Choosing N-representability conditions beyond P, Q and G: one B–C π bond and one B–S σ bond of the anion [CH-]=BS with its B–S bond stretched to 2.15 Å

The anion CH₂BS⁻ (SMILES [CH-]=BS), with its B–S bond stretched from 1.87 to 2.15 Å. Bond lengths in Å: C–B 1.31. We keep 4 electrons in 4 localized RHF/cc-pVDZ orbitals, and freeze the other 26. Filled in the mean field: 1 = σ(B–S), 2 = π(C–B). Empty: 3 = σ*(B–S), 4 = π*(C–B).

H = Σ h_pq E_pq + ½ Σ (pq|rs)(E_pq E_rs − δ_qr E_ps), where E_pq = a_p†a_q + b_p†b_q, and a and b annihilate up and down electrons. Our bounds are for this finite model, defined by these rounded integrals, with h_pq = h_qp, (pq|rs) = (qp|rs) = (rs|pq) and all others zero. All energies are in millihartree.
h11 = −1412, h22 = −1000, h33 = −933, h44 = −753, h12 = −1, h13 = −103, h14 = 2, h24 = 84, h34 = −2
(11|11) = 529, (11|22) = 249, (11|33) = 466, (11|44) = 294, (22|22) = 420, (22|33) = 292, (22|44) = 422, (33|33) = 484, (33|44) = 346, (44|44) = 458
(12|12) = 7, (13|13) = 110, (14|14) = 16, (23|23) = 11, (24|24) = 113, (34|34) = 30
(11|12) = 1, (11|13) = −16, (11|24) = −68, (11|34) = −1, (22|13) = 64, (22|14) = −1, (22|24) = 41, (22|34) = 1, (33|13) = 46, (33|23) = −1, (33|24) = −79, (44|13) = 81, (44|14) = −1, (44|24) = 22, (44|34) = 1
(12|14) = −10, (12|23) = 8, (12|34) = −13, (13|14) = −1, (13|24) = −24, (14|23) = −12, (14|34) = 21, (23|24) = 1, (23|34) = −17, (24|34) = −1

How cheaply can we bound the energy E of the lowest singlet to within 0.3? The variational 2-RDM (two-electron reduced density matrix) lower bound, or bootstrap, is a semidefinite program. Its unknowns are the one- and two-body moments (expectation values), and it minimizes ⟨H⟩ under conditions that the true state meets. The moments that it finds, the minimizer, need not be those of any state. They can be taken real, and averaged over spin rotations. We start with the sum rules ⟨N⟩ = 4, ⟨E_pq N⟩ = 4⟨E_pq⟩ and ⟨S²⟩ = 0, and with ⟨O†O⟩ ≥ 0 for every O that removes two electrons (the P condition), adds two (Q) or moves one (G). At each step we try further conditions, going on to larger ones, up to a limit, if none gains much. We shortlist them by their results, and from that list keep the cheapest that meets the target, or else the cheapest that gains at least two thirds as much as the best.

For orbital 1, say, α1 = a1†a1, β1 = b1†b1, α1′ = 1 − α1, n1 = E11, m1 = 2 − n1, S1 is its spin, and z1, s1 and d1 project on zero, single and double occupation. A configuration lists the number of electrons in each orbital. The upper bound comes from a truncated configuration-interaction (CI) trial state, here CI in the configurations 2200, 2002, 0220, 1111, 0022 and 1210, at −2923.809. Its main configurations, with their weights rounded down, are 2200 96.3%, 2002 2.4%, 0220 1.0%, 1111 0.20%, 0022 0.02%. We build several such states with the help of full CI, which is affordable here, and pick one with a small error. Full CI also guides the search, by showing how much is left to gain. Numbers are computed in floating point unless they are called proved. Proved bounds are rounded outwards. Unproved energies and gains can be off by 1 in their last digit, as we round them so that they add up. Working uses the printed numbers, an expectation value given without working uses the unrounded moments, and a 0 may be a small number rounded.

Step 1. P, Q and G give −2925.196, which leaves a gap of 1.387. We show a few of the moments, rounded, in units of 10⁻⁴. We mostly pick ones that differ a lot from the trial state's, or that a test below depends on.
moment | meaning | trial state | minimizer
m1m2 | holes in σ(B–S) times holes in π(C–B) | 31 | 117
m1n4 | holes in σ(B–S) times electrons in π*(C–B) | 31 | 116
m2n3 | holes in π(C–B) times electrons in σ*(B–S) | 31 | 117
m2n4 | holes in π(C–B) times electrons in π*(C–B) | 998 | 1057
S1·S2 | spin correlation of σ(B–S) and π(C–B) | −15 | −1
E31² | a pair from σ(B–S) to σ*(B–S) | −2018 | −2117
E42² | a pair from π(C–B) to π*(C–B) | −3086 | −3167
Against the trial state, the minimizer changes the terms of H that move no electrons by +1.71. Among the others, it saves most on moving a pair from σ(B–S) to σ*(B–S) (−1.09), then a pair from π(C–B) to π*(C–B) (−0.92), then a pair from σ(B–S) to π*(C–B) (−0.78).
With K = n3 + n4 electrons excited, ⟨K(K − 1)⟩/⟨K⟩ would be 1 for double excitations alone. It is 1.03 in the trial state and 1.30 in the minimizer, whose excitations come in larger bunches.

Erdahl's T1 condition is ⟨O†O + OO†⟩ ≥ 0 for any sum O of products of three annihilators. The three-body terms cancel. T2 is like T1, but for products of a creator followed by two annihilators. The negative eigenvalues of the whole T1 matrix, over spin orbitals, add up to −316 in those units, with most weight on products of the orbitals 134 (17%), 123 (17%), 234 (16%) and 124 (16%). Those of T2 add up to −1880, led by 4†13 (7%), 1†24 (7%), 2†13 (7%) and 3†24 (6%).

To find the numbered tests, we scan thousands of simple inequalities at the minimizer, and pick a few that it breaks, favouring short ones with a large estimated gain.

(1) This tests the amplitude for moving two electrons from π(C–B) and σ*(B–S) to σ(B–S) and π*(C–B) with the T1 operators u = b1a2a4, v = a1b1a3 and w = a2b2a3, writing (u,v) for ⟨u†v + vu†⟩.
(u,u) = ⟨β1α2α4 + β1′α2′α4′⟩ = ⟨½ n4 + ¼ m1m2 − ¼ m1n4 − ¼ m2n4 − ⅓ S1·S2 − ⅓ S1·S4 + ⅓ S2·S4⟩ = ½(529) + ¼(117) − ¼(116) − ¼(1057) − ⅓(−1) − ⅓(0) + ⅓(0) ≈ 0.8
(v,v) = ⟨α1β1α3 + α1′β1′α3′⟩ = ⟨½ n3 + z1 − ½ m1n3⟩ = ½(243) + 120 − ½(483) = 0
(w,w) = ⟨α2β2α3 + α2′β2′α3′⟩ = ⟨½ n3 + z2 − ½ m2n3⟩ = ½(243) + 264 − ½(117) = 327
(u,v) = ⟨−a2†a4†a3a1⟩ = ⟨−⅙ E21E43 + ⅙ E41E23⟩ = −⅙(0) + ⅙(0) = 0
(u,w) = ⟨−a4†b1†b2a3⟩ = ⟨−⅓ E12E43 − ⅙ E42E13⟩ = −⅓(280) − ⅙(−139) ≈ −70
(v,w) = ⟨a2†b2†b1a1⟩ = ⟨½ E21²⟩ = ½(39) = 19.5
For O = 4u − v + w, (O,O) = 16(0.8) + 0 + 327 − 8(0) + 8(−70) − 2(19.5) ≈ −259, which is impossible. The trial state gives 50. Mixing in 259/309 ≈ 84% of the trial state would repair it, so alone it can close at most that much of the gap.

(2) This tests the amplitude for moving two electrons from π(C–B) and σ*(B–S) to σ(B–S) and π*(C–B) with the T2 operators u = E21a3, v = E43a3 and w = E12a3.
(u,u) = ⟨m1 − ½ m1m2 − ½ m1n3 + ½ m2n3 − 2 S1·S2⟩ = 243 − ½(117) − ½(483) + ½(117) − 2(−1) = 3.5
(v,v) = ⟨½ n4 + d3 − ½ n3n4⟩ = ½(529) + 120 − ½(116) = 326.5
(w,w) = ⟨m2 − ½ m1m2 + ½ m1n3 − ½ m2n3 − 2 S1·S2⟩ = 529 − ½(117) + ½(483) − ½(117) − 2(−1) = 655.5
(u,v) = ⟨½ E12E43⟩ = ½(280) = 140
(u,w) = ⟨E21²⟩ = 39
(v,w) = ⟨½ E21E43⟩ = ½(0) = 0
For O = 10u − 4v − w, (O,O) = 100(3.5) + 16(326.5) + 655.5 − 80(140) − 20(39) + 8(0) = −5750.5, which is impossible. The trial state gives 1131.

T2′ extends T2 by letting each of its two squares add its own single annihilators, on any of the same orbitals, to O. Braces limit O to some orbitals. Three sets in braces give the orbitals for each of O's three factors. Doublet or quartet limits O to that spin.
A condition's cost is its number of Lagrange multipliers: one for an equation or inequality, and r(r + 1)/2 for each spin block with r rows, which makes 424 for P, Q and G. Its least eigenvalue is that of its matrix at the current minimizer, in the moments' units, with a row for each distinct product of operators. Its gain is the rise in the bound when we add it and solve again.
To search for good orbitals for a type of condition, we estimate the gains of many choices, solve with up to three of the most promising, and list the best. Other candidates may just take the orbitals of a numbered test. In all we solve with 15 conditions, and list 8.
condition | cost | least eigenvalue | gain
(1) alone | 1 | – | 0.580
(2) with any coefficients | 6 | −51 | 0.731
(2) for every choice of orbitals | 24 | – | 0.767
T1 on {1,3,4} | 37 | −6.4 | 0.146
T1 on {1,3}{1,3}{2,4} | 39 | −28 | 0.970
T1 on {1,2}{1,2}{3,4} | 39 | −28 | 0.901
quartet T2 on {1,2,4} | 45 | −12 | 0.129
T2′ on {1,2} | 81 | 0.18 | 0.000
We keep (2) with any coefficients, and the gap falls to 0.656.

Step 2. The unit is now 10⁻⁵.
moment | meaning | trial state | minimizer
d4 | π*(C–B) doubly occupied | 2446 | 2516
m1m2 | holes in σ(B–S) times holes in π(C–B) | 311 | 808
m2n3 | holes in π(C–B) times electrons in σ*(B–S) | 311 | 1072
S1·S2 | spin correlation of σ(B–S) and π(C–B) | −151 | −199
E31E42 | electrons from σ(B–S) to σ*(B–S) and from π(C–B) to π*(C–B) | 4929 | 5976

The negative eigenvalues of T1 add up to −1308, led by 134 (25%), 124 (16%), 123 (13%) and 224 (11%). Those of T2 add up to −6111, led by 2†13 (8%), 4†24 (8%), 4†13 (7%) and 3†24 (7%).

(3) The spin of π(C–B) can couple to σ(B–S) only while that holds one electron, and S1·S2 is −¾ in a singlet and ¼ in a triplet. So S1·S2 ≥ −¾ s1.
⟨¾ s1 + S1·S2⟩ = ¾(234) + (−199) = −23.5, which is impossible. The trial state gives 12.9. So alone it can close at most 23.5/36.4 ≈ 65% of the gap.

(4) W = S3·S4 − S1·S4 vanishes unless π*(C–B) has an unpaired electron. If only orbital 3 has one too, W ≥ −¾, and if only 1 has, W ≥ −¼. If both have, W is 0 in the quartet and ±½√3 in the doublets. So, rounding down, W ≥ −⅞ s4.
⟨⅞ s4 + S3·S4 − S1·S4⟩ = ⅞(182) + (−153) − 68 ≈ −62, which is impossible. The trial state gives 16. So alone it can close at most 62/78 ≈ 79% of the gap.

(5) An odd number of electrons in σ*(B–S) leaves a net spin. With Y = n3 − 1 and T = S3 + 2 S4, Y + 2Tz is odd, so its square is at least 1, and averaging over rotations gives 3Y² + 4T² ≥ 3.
⟨Y²⟩ = ⟨1 − n3 + 2 d3⟩ = 100000 − 2498 + 2(1108) = 99718
⟨T²⟩ = ⟨¾ s3 + 3 s4 + 4 S3·S4⟩ = ¾(282) + 3(182) + 4(−153) = 145.5
⟨3Y² + 4T² − 3⟩ = 3(99718) + 4(145.5) − 300000 = −264, which is impossible. The trial state gives 11.1.

We can ask that a few orbitals have a positive reduced density matrix, with only the electron numbers and spins that the other orbitals can complete. Its higher moments are new unknowns, shared with any other condition on those orbitals. A density matrix has a row for each allowed state. Higher moments are chosen to make the least eigenvalue as large as possible, even where kept conditions share them.
We solve with 21 conditions, and list 12.
condition | cost | least eigenvalue | gain
(5) alone | 1 | – | 0.010
(4) alone | 1 | – | 0.042
(3) alone | 1 | – | 0.016
(5) for every choice of orbitals | 12 | – | 0.022
density matrix of {1,2} | 15 | −4.0 | 0.016
T1 on {3}{1,2}{3,4} | 24 | −97 | 0.152
T1 on {1,2,4} | 37 | −64 | 0.154
T1 on {1,3}{1,3}{2,4} | 39 | −179 | 0.255
quartet T2 on {1,2,3} | 45 | −65 | 0.171
T2′ on {4}†{4}{1,3} | 58 | −31 | 0.033
density matrix of {1,3,4} | 78 | −16 | 0.258
T2 on {4}†{3,4}{1,2,4} | 81 | −137 | 0.134
We keep T1 on {1,3}{1,3}{2,4}, and the gap falls to 0.401.

Step 3.
moment | meaning | trial state | minimizer
m2 | holes in π(C–B) | 5093 | 5190
m1n3 | holes in σ(B–S) times electrons in σ*(B–S) | 4340 | 4382
S3·S4 | spin correlation of σ*(B–S) and π*(C–B) | −151 | −174
E43² | a pair from σ*(B–S) to π*(C–B) | 0 | 665
E31E42 | electrons from σ(B–S) to σ*(B–S) and from π(C–B) to π*(C–B) | 4929 | 5648

The negative eigenvalues of T1 add up to −366, led by 133 (19%), 224 (18%), 124 (16%) and 244 (15%). Those of T2 add up to −1900, led by 3†24 (14%), 2†13 (13%), 1†24 (12%) and 4†13 (11%).

(6) This tests the amplitude for moving a pair from σ*(B–S) to π*(C–B) with the T1 operators u = a1a3b3 and v = a1a4b4.
(u,u) = ⟨α1α3β3 + α1′α3′β3′⟩ = ⟨½ m1 + d3 − ½ m1n3⟩ = ½(2300) + 1039 − ½(4382) = −2, which is already impossible
(v,v) = ⟨α1α4β4 + α1′α4′β4′⟩ = ⟨½ m1 + d4 − ½ m1n4⟩ = ½(2300) + 2460 − ½(307) = 3456.5
(u,v) = ⟨a4†b4†b3a3⟩ = ⟨½ E43²⟩ = ½(665) = 332.5
For O = 15u − v, (O,O) = 225(−2) + 3456.5 − 30(332.5) = −6968.5, which is impossible. The trial state gives 3429. So alone it can close at most 6968.5/10397.5 ≈ 67% of the gap.

We solve with 15 conditions, and list 7.
condition | cost | least eigenvalue | gain
(6) alone | 1 | – | 0.118
quartet T2 on {3,4} | 3 | −5.8 | 0.010
(6) for every choice of orbitals | 24 | – | 0.127
T1 on {1,2,4} | 37 | −27 | 0.148
T2′ on {2,4}†{3}{4} | 58 | −8.4 | 0.032
T2 on {3,4}†{4}{1,2,4} | 65 | −28 | 0.081
density matrix of {1,3,4} | 78 | −8.3 | 0.161
We keep (6) alone, and the gap falls to 0.283.

These three additions cost 46, and meet the target. Leaving out each addition in turn would lose 0.000, 0.372 and 0.118. So (2) with any coefficients, the costliest that the target can spare, could now be dropped, which would save 6 and leave a gap of 0.283. For comparison, P, Q and G would leave 0.221 with all of T1 at a cost of 220, or 0.185 with all of T2′ at a cost of 2928.

For the conditions that we kept, the Lagrange multipliers write H as a constant plus terms with nonnegative expectation values (a sum-of-squares certificate, too long to print). Rounding them and the trial state, checking in exact arithmetic and rounding the result outwards proves −2924.093 ≤ E ≤ −2923.809.
Evaluating the certificate in the trial state shows where the remaining gap is, rounded so as to add up: 0.020 in P, 0.078 in Q, 0.088 in G, 0.012 in T1 on {1,3}{1,3}{2,4} and 0.085 in (6). The other condition has under 0.001. Full CI gives −2923.987, so 0.178 of the gap is the trial state's own error.